H₂⁺ at a bond length of 10 in a spheroidal cavity, lowest πu state: a lower bound from the local energy, built term by term

An electron moves around two fixed nuclei on the z axis: A, of charge 1, at z = −5, and B, of charge 1, at z = 5. Its distances are a from A and b from B. A hard wall confines it to a + b ≤ 50. E is the lowest level with angular momentum 1 about the z axis. In atomic units, without the constant Coulomb energy between A and B,
  H = −∇²/2 + V, with V = −1/a − 1/b.
A large variational calculation gives E ≈ −0.232716 (computed). The task is to prove a lower bound without a basis set.

The configurations are |a − b| ≤ 10 ≤ a + b ≤ 50. Let c = (a² + b² − 100)/(2ab), the cosine of the angle between the directions to A and B. The lowest state is unique and has no nodes beyond those that its symmetry forces, so it is χ times a function of a and b that is symmetric in a and b, where χ = x + iy. As ∇²χ = 0, ∇²(χf) = χΔf, where Δf = ∇²f + 2∇χ·∇f/χ. Then
  |∇a|² = 1, |∇b|² = 1, ∇a·∇b = c, Δa = 4/a, Δb = 4/b.

The local energy of φ = χ exp(−S) is
  W = Hφ/φ = V + ΔS/2 − |∇S|²/2.
For any state ψ of this form, integration by parts gives ⟨ψ|H − W|ψ⟩ = ∫|∇ψ − ψ∇φ/φ|²/2 ≥ 0, so E ≥ inf W (Barta's inequality). Here S must be finite inside the region. It may have cusps, but no kink across a surface, which would add a delta function to W. W is concave in the coefficients of S, so optimizing them is a convex problem with one constraint for each configuration, and only a few constraints are active. Adding a multiple of f to S changes W at the rate Δf/2 − ∇S·∇f. It can raise the best bound by at most its coefficient times the sum of these rates, weighted by the active constraints' Lagrange multipliers. Limits are for ε → 0⁺. Where W diverges, the constraint is that its leading coefficient is not negative, and the rates are those of that coefficient. The rates use the printed coefficients. Multipliers and optimized values are only computed. The multipliers add up to 1, apart from those where W diverges, and negligible ones are left out. “Proved” means that W ≥ the bound, with its denominators cleared, was verified rigorously for all configurations by Bernstein subdivision. Proved bounds are rounded down, and the gaps and their percentages come from the bounds and E as printed.

Start with S = α(a + b) + β ln(50 − a − b), for which
  W = (2α − 1)/a + (2α − 1)/b − 2β/(a(50 − a − b)) − 2β/(b(50 − a − b)) − β/(50 − a − b)² − βc/(50 − a − b)² − (α − β/(50 − a − b))² − c(α − β/(50 − a − b))².
With β = 0 and α = 0.5, E ≥ −0.5 is proved, which leaves a gap of 0.27 to the computed E.
At the optimum, the active constraints are:
  (1) a = 20, b = 10 (on the axis, on the side of B): W = −2α² + αβ/5 − β²/200 + 3α/10 − β/50 − 3/20, multiplier 1
  (2) a = 10 + ε, b = ε (at B): εW → 2α − β/20 − 1, multiplier 0.85
  (3) a = 25 − ε, b = 25 − ε (at the wall, in the midplane): ε²W → −0.48β² − 0.48β, multiplier 0.078

Each new term comes from a scan of simple ones, with constants sized from the variational wave function. Every candidate in turn is added, with all the coefficients roughly optimized, and one is picked by how much of the gap it closes, with a penalty for a long Δf. The other candidates shown are sampled afterwards, favouring those that gain, but leaving out any that beat it or nearly tie. Pairs of the candidates shown are tried too, though some may be skipped. A pair is kept only if it looks clearly better than those tried that include the term picked and have no tiny coefficient. The search also tries dropping a term that it added earlier, or changing any constant in it. These tries are reported only when they are adopted.

Round 1. About 40 candidates are tried for a term γf, including these:
  f = ln(500 + a² + b²), Δf = 4(2600 + 3a² + 3b²)/(500 + a² + b²)².
  f = 1/(a + b), Δf = −4/(a(a + b)²) − 4/(b(a + b)²) + 4(1 + c)/(a + b)³.
  f = ab/(5 + a + b), Δf = 4a/(b(5 + a + b)) + 4b/(a(5 + a + b)) + 2c/(5 + a + b) − 2a(3 + c)/(5 + a + b)² − 2b(3 + c)/(5 + a + b)² + 4ab(1 + c)/(5 + a + b)³.
  f = (a − b)⁴, Δf = 16(a − b)³/a − 16(a − b)³/b + 24(1 − c)(a − b)².
  f = (a − b)², Δf = 20 − 8a/b − 8b/a − 4c.
With all the coefficients optimized again:
  f | rates at (1), (2), (3) | weighted sum | best γ | bound
  ln(500 + a² + b²) | −0.052, 0, 0 | −0.052 | −16 | −0.262
  1/(a + b) | 0.0020, −0.02, 0 | −0.015 | no gain (meaning under about 1% of what is left to gain)
  ab/(5 + a + b) | −0.44, 1.3, 0 | 0.67 | 0.90 | −0.255
  (a − b)⁴ | −400, −8000, 0 | −7200 | −0.000086 | −0.274
  (a − b)² | −2, −40, 0 | −36 | −0.012 | −0.242
Keep (a − b)², so that S = α(a + b) + β ln(50 − a − b) + γ(a − b)².
With γ = −0.013, β = −0.2 and α = 0.3, E ≥ −0.2419 is proved, which leaves a gap of 0.0092.
At the optimum, the active constraints are:
  (1) a = 10.2, b = 3.5 (on the side of B): multiplier 0.994
  (2) a = 27, b = 20 (on the side of B): multiplier 0.006

Round 2. About 35 candidates are tried for a term δf, including these:
  f = 1/(a² + b²), Δf = −4(200 + a² + b²)/(a² + b²)³.
  f = ln(3 + a) + ln(3 + b), Δf = 4/(a(3 + a)) − 1/(3 + a)² + 4/(b(3 + b)) − 1/(3 + b)².
  f = a²/(200 + a²) + b²/(200 + b²), Δf = 10/(200 + a²) − 18a²/(200 + a²)² + 8a⁴/(200 + a²)³ + 10/(200 + b²) − 18b²/(200 + b²)² + 8b⁴/(200 + b²)³.
  f = (a − b)⁴.
  f = ln(20 + ab), Δf = 4a/(b(20 + ab)) + 4b/(a(20 + ab)) + 2c/(20 + ab) − a²/(20 + ab)² − b²/(20 + ab)² − 2abc/(20 + ab)².
  f = 1/(a + b).
  f = ab/(20 + a + b), Δf = 4a/(b(20 + a + b)) + 4b/(a(20 + a + b)) + 2c/(20 + a + b) − 2a(3 + c)/(20 + a + b)² − 2b(3 + c)/(20 + a + b)² + 4ab(1 + c)/(20 + a + b)³.
With all the coefficients optimized again:
  f | rates at (1), (2) | weighted sum | best δ | bound
  1/(a² + b²) | 0.00022, 0.000051 | 0.00022 | 9.1 | −0.2398
  ln(3 + a) + ln(3 + b) | −0.0086, −0.050 | −0.0088 | −0.23 | −0.2397
  a²/(200 + a²) + b²/(200 + b²) | 0.0026, −0.023 | 0.0024 | 0.90 | −0.2401
  (a − b)⁴ | 290, 16 | 290 | 0.000021 | −0.2368
  ln(20 + ab) | −0.0088, −0.054 | −0.0091 | −0.21 | −0.2399
  1/(a + b) | 0.00086, 0.00061 | 0.00086 | 1.9 | −0.2402
  ab/(20 + a + b) | 0.0078, −0.29 | 0.0060 | 0.39 | −0.2397
Keep (a − b)⁴, so that S = α(a + b) + β ln(50 − a − b) + γ(a − b)² + δ(a − b)⁴.
With δ = 0.00002, γ = −0.0146, β = −0.2 and α = 0.293, E ≥ −0.2369 is proved, which leaves a gap of 0.0042.
At the optimum, the active constraints are:
  (1) a = 9.7, b = 4.2 (on the side of B): multiplier 0.914
  (2) a = 12, b = 2 (on the axis, on the side of B): multiplier 0.08
  (3) a = 28.4, b = 18.4 (on the axis, on the side of B): multiplier 0.006
Constraint (2) lies on a = 10 + b, where
  W = (2α − 40γ − 8000δ − 1)/b + (2α + 40γ + 8000δ − 1)/(10 + b) − β/((10 + b)(20 − b)) − β/(b(20 − b)) − β/(2(20 − b)²) − (2α − β/(20 − b))²/2.

Round 3. About 35 candidates are tried for a term ηf, including these:
  f = (a − b)²/(100 + (a − b)²), Δf = 200(10000 − 800a² + 1600ab − 800b² − a⁴ + 4a³b − 6a²b² + 4ab³ − b⁴)/(ab(100 + a² − 2ab + b²)³).
  f = ln(200 + ab), Δf = 4a/(b(200 + ab)) + 4b/(a(200 + ab)) + 2c/(200 + ab) − a²/(200 + ab)² − b²/(200 + ab)² − 2abc/(200 + ab)².
  f = 1/(a² + b²).
  f = ln(a² + b²), Δf = 4(100 + 3a² + 3b²)/(a² + b²)².
  f = ln(5 + a + b), Δf = 4/(a(5 + a + b)) + 4/(b(5 + a + b)) − 2(1 + c)/(5 + a + b)².
  f = ln(10 + a) + ln(10 + b), Δf = 4/(a(10 + a)) − 1/(10 + a)² + 4/(b(10 + b)) − 1/(10 + b)².
  f = a²/(20 + a²) + b²/(20 + b²), Δf = 10/(20 + a²) − 18a²/(20 + a²)² + 8a⁴/(20 + a²)³ + 10/(20 + b²) − 18b²/(20 + b²)² + 8b⁴/(20 + b²)³.
With all the coefficients optimized again:
  f | rates at (1), (2), (3) | weighted sum | best η | bound
  (a − b)²/(100 + (a − b)²) | −0.00044, −0.042, −0.0019 | −0.0038 | −0.44 | −0.2351
  ln(200 + ab) | −0.00028, 0.020, −0.041 | 0.0011 | 1.1 | −0.2355
  1/(a² + b²) | 0.00020, 0.00055, 0.000049 | 0.00023 | 5.3 | −0.2357
  ln(a² + b²) | −0.0028, −0.063, −0.053 | −0.0079 | −0.19 | −0.2358
  ln(5 + a + b) | −0.0032, −0.0070, −0.025 | −0.0036 | −0.69 | −0.2346
  ln(10 + a) + ln(10 + b) | −0.0036, 0.0095, −0.039 | −0.0028 | −0.85 | −0.2356
  a²/(20 + a²) + b²/(20 + b²) | −0.015, 0.058, −0.0050 | −0.0091 | −0.18 | −0.2355
Keep ln(5 + a + b), so that S = α(a + b) + β ln(50 − a − b) + γ(a − b)² + δ(a − b)⁴ + η ln(5 + a + b).
With η = −0.7, δ = 0.00002, γ = −0.0145, β = 0 and α = 0.337, E ≥ −0.23474 is proved, which leaves a gap of 0.0020.
At the optimum, the active constraints are:
  (1) a = 10.3, b = 4.8 (on the side of B): multiplier 0.737
  (2) a = 7.75, b = 2.25 (between A and B, on the side of B): multiplier 0.14
  (3) a = 12.6, b = 2.6 (on the axis, on the side of B): multiplier 0.12
  (4) a = 28, b = 18 (on the axis, on the side of B): multiplier 0.003
Constraint (2) lies on a = 5 + 0.5ℓ, b = 5 − 0.5ℓ for some ℓ, where
  W = 4γ + 24δℓ² + (120α − 3β + 8η − 60)/(30(10 + ℓ)) + 8γℓ/(10 + ℓ) + 16δℓ³/(10 + ℓ) + (120α − 3β + 8η − 60)/(30(10 − ℓ)) − 8γℓ/(10 − ℓ) − 16δℓ³/(10 − ℓ) − (4γℓ + 8δℓ³)²/2.

Round 4. About 30 candidates are tried for a term ζf, including these:
  f = (a − b)²/(100 + (a − b)²).
  f = a²/(20 + a) + b²/(20 + b), Δf = 10/(20 + a) − 8a/(20 + a)² + 2a²/(20 + a)³ + 10/(20 + b) − 8b/(20 + b)² + 2b²/(20 + b)³.
  f = (a − b)²/(10 + (a − b)²), Δf = 20(1000 − 350a² + 700ab − 350b² − a⁴ + 4a³b − 6a²b² + 4ab³ − b⁴)/(ab(10 + a² − 2ab + b²)³).
  f = ln(50 + ab), Δf = 4a/(b(50 + ab)) + 4b/(a(50 + ab)) + 2c/(50 + ab) − a²/(50 + ab)² − b²/(50 + ab)² − 2abc/(50 + ab)².
  f = ln(a² + b²).
With all the coefficients optimized again:
  f | rates at (1), (2), (3), (4) | weighted sum | best ζ | bound
  (a − b)²/(100 + (a − b)²) | −0.00046, −0.0013, −0.031, −0.0020 | −0.0042 | −0.43 | −0.23296
  a²/(20 + a) + b²/(20 + b) | −0.0395, 0.434, −0.196, −0.851 | 0.0056 | no gain
  (a − b)²/(10 + (a − b)²) | −0.019, −0.053, −0.010, −0.00066 | −0.023 | −0.020 | −0.23424
  ln(50 + ab) | −0.018, 0.069, 0.0063, −0.047 | −0.0030 | no gain
  ln(a² + b²) | −0.0242, 0.189, −0.0675, −0.0481 | 0.00038 | no gain
Keep (a − b)²/(100 + (a − b)²), so that S = α(a + b) + β ln(50 − a − b) + γ(a − b)² + δ(a − b)⁴ + η ln(5 + a + b) + ζ(a − b)²/(100 + (a − b)²).
With ζ = −0.43, η = −0.7, δ = 0.0000104, γ = −0.011592, β = −0.02 and α = 0.33443, E ≥ −0.23298 is proved, which leaves a gap of 0.00026.

In all, S = 0.33443(a + b) − 0.02 ln(50 − a − b) − 0.011592(a − b)² + 0.0000104(a − b)⁴ − 0.7 ln(5 + a + b) − 0.43(a − b)²/(100 + (a − b)²)
gives E ≥ −0.23298. The gap is 0.099% of the first one. Optimized, all the terms give −0.23296, and leaving out one that was added earlier would give:
  without (a − b)²: −0.2379
  without (a − b)⁴: −0.23380
  without ln(5 + a + b): −0.2351